Which solvable potential comes closest to the logarithmic potential for strangeonium?

In the continuum in three dimensions, H = −2∇² + V(r), in GeV and GeV⁻¹, for two quarks of mass 0.5, with V(r) = 0.75 ln r. With n radial nodes, bound the levels (n = 0, ℓ = 0), (n = 1, ℓ = 0), (n = 0, ℓ = 2) and (n = 1, ℓ = 1) by pointwise comparison with solvable potentials. Errors, in brackets, are relative to the kinetic energy.

Bounds are rounded outwards (lower ones down, upper ones up). Errors and the gap come from the printed numbers.

Let U be V plus the centrifugal term. If U − W ≥ c everywhere, min–max puts each level above c plus W's level, and U − W ≤ c puts it below. Each c is proved in interval arithmetic, for rounded parameters. Only some of the forms tried are listed. On each side the last is the best, leaving aside any that barely improves on a simpler one. Errors are measured from the middle of the node count's interval.

For n = 0, ℓ = 0, U = 0.75 ln r, and a validated node count gives 1.1510 < E < 1.1511, with a kinetic energy near 0.375.
- The Coulomb form, W = 2[s(s − 1)/r² − b/r], has the level 2[−b²/(2n + 2s)²]. With s = 1 and b = 0.863: W = −1.726/r and U − W ≥ 1.3751, tightest at r ≈ 2.3. Adding 2[−(0.863/2)²] ≈ −0.3724 gives E ≥ 1.002 (40%).
- The Pöschl–Teller form, W = 2[α²s(s − 1)/sinh²(αr) − α²b(b + 1) sech²(αr)], has the level 2[−α²(b − s − 2n)²] if b > s + 2n. With α = 0.34, s = 0.87 and b = 1.89: W = −0.02614872/sinh²(0.34r) − 1.26283752 sech²(0.34r) and U − W ≥ 1.34, tightest at r ≈ 0.92 and 3.9. Adding 2[−(0.34·1.02)²] ≈ −0.2405 gives E ≥ 1.099 (14%).
- From below, the search found no gain from moving s away from 1 in the Coulomb form.
- The oscillator form, W = 2[s(s − 1)/r² + b²r²], has the level 2[b(4n + 2s + 1)]. With s = 1 and b = 0.124: W = 0.030752r² and U − W ≤ 0.5629, tightest at r ≈ 3.5. Adding 2[0.124·3] ≈ 0.7440 gives E ≤ 1.307 (42%).
- The trigonometric Rosen–Morse form, W = 2[s(s − 1)α²/sin²(αr) − bα cot(αr)], has the level 2[−b²/(2n + 2s)² + α²(n + s)²] inside a wall at π/α. With α = 0.29, s = 1.27 and b = 0.989: W = 0.05767578/sin²(0.29r) − 0.57362 cot(0.29r) and U − W ≤ 1.2224, tightest at r ≈ 1.2 and 4.4. Adding 2[0.3683² − (0.989/2.54)²] ≈ −0.0319 gives E ≤ 1.191 (11%).
- From above, the search found no gain from moving s away from 1 in the oscillator form.
The gap is 25%. This is how far the two best curves lie from U:
r | 0.75 | 1.6 | 3 | 4.8 | 7.1
probability inside r | 2% | 14% | 50% | 85% | 98%
Pöschl–Teller, below | 0.022 | 0.045 | 0.016 | 0.020 | 0.171
trigonometric Rosen–Morse, above | 0.081 | 0.012 | 0.013 | 0.002 | 0.131

For n = 1, ℓ = 0, U = 0.75 ln r, and a validated node count gives 1.7533 < E < 1.7534, with a kinetic energy near 0.375.
- Coulomb, with s = 1 and b = 1.73: W = −3.46/r and U − W ≥ 1.8967, tightest at r ≈ 4.6. Adding 2[−(1.73/4)²] ≈ −0.3741 gives E ≥ 1.522 (62%).
- Pöschl–Teller, with α = 0.19, s = 0.8 and b = 4.2: W = −0.011552/sinh²(0.19r) − 1.576848 sech²(0.19r) and U − W ≥ 1.8366, tightest at r ≈ 1.0 and 8.1. Adding 2[−(0.19·1.4)²] ≈ −0.1415 gives E ≥ 1.695 (16%).
- Oscillator, with s = 1 and b = 0.0532: W = 0.00566048r² and U − W ≤ 1.1976, tightest at r ≈ 8.2. Adding 2[0.0532·7] ≈ 0.7448 gives E ≤ 1.943 (51%).
- Trigonometric Rosen–Morse, with α = 0.17, s = 1.46 and b = 1.48: W = 0.03881848/sin²(0.17r) − 0.5032 cot(0.17r) and U − W ≤ 1.6298, tightest at r ≈ 1.3 and 8.8. Adding 2[0.4182² − (1.48/4.92)²] ≈ 0.1688 gives E ≤ 1.799 (12%).

For n = 0, ℓ = 2, U = 0.75 ln r + 12/r², and a validated node count gives 1.87779 < E < 1.87780, with a kinetic energy near 0.375.
- Coulomb, with s = 3 and b = 2.61: W = 12/r² − 5.22/r and U − W ≥ 2.2051, tightest at r ≈ 7.0. Adding 2[−(2.61/6)²] ≈ −0.3785 gives E ≥ 1.826 (14%).
- Pöschl–Teller, with α = 0.11, s = 2.58 and b = 6.03: W = 0.09864888/sinh²(0.11r) − 1.02585978 sech²(0.11r) and U − W ≥ 2.15983, tightest at r ≈ 4.5 and 9.5. Adding 2[−(0.11·3.45)²] ≈ −0.28804 gives E ≥ 1.8717 (1.6%).
- Oscillator, with s = 3 and b = 0.0539: W = 12/r² + 0.00581042r² and U − W ≤ 1.1878, tightest at r ≈ 8.0. Adding 2[0.0539·7] ≈ 0.7546 gives E ≤ 1.943 (17%).
- Trigonometric Rosen–Morse, with α = 0.099, s = 3.66 and b = 3.09: W = 0.1908372312/sin²(0.099r) − 0.61182 cot(0.099r) and U − W ≤ 1.97546, tightest at r ≈ 9.8. Adding 2[0.36234² − (3.09/7.32)²] ≈ −0.09381 gives E ≤ 1.8817 (1.0%).

For n = 1, ℓ = 1, U = 0.75 ln r + 4/r², and a validated node count gives 1.9810 < E < 1.9811, with a kinetic energy near 0.375.
- Coulomb, with s = 2 and b = 2.6: W = 4/r² − 5.2/r and U − W ≥ 2.2022, tightest at r ≈ 6.9. Adding 2[−(2.6/6)²] ≈ −0.3756 gives E ≥ 1.826 (41%).
- Pöschl–Teller, with α = 0.12, s = 1.67 and b = 6.14: W = 0.03222432/sinh²(0.12r) − 1.26258048 sech²(0.12r) and U − W ≥ 2.1347, tightest at r ≈ 2.6 and 11. Adding 2[−(0.12·2.47)²] ≈ −0.17571 gives E ≥ 1.958 (6.1%).
- Oscillator, with s = 2 and b = 0.0415: W = 4/r² + 0.0034445r² and U − W ≤ 1.3839, tightest at r ≈ 10. Adding 2[0.0415·9] ≈ 0.7470 gives E ≤ 2.131 (40%).
- Trigonometric Rosen–Morse, with α = 0.11, s = 2.61 and b = 2.53: W = 0.10169082/sin²(0.11r) − 0.5566 cot(0.11r) and U − W ≤ 1.926, tightest at r ≈ 2.8 and 12. Adding 2[0.3971² − (2.53/7.22)²] ≈ 0.0698 gives E ≤ 1.996 (4.0%).

By these comparisons, the step from (n = 1, ℓ = 0) up to (n = 0, ℓ = 2) is between 0.07 and 0.19, which proves their order.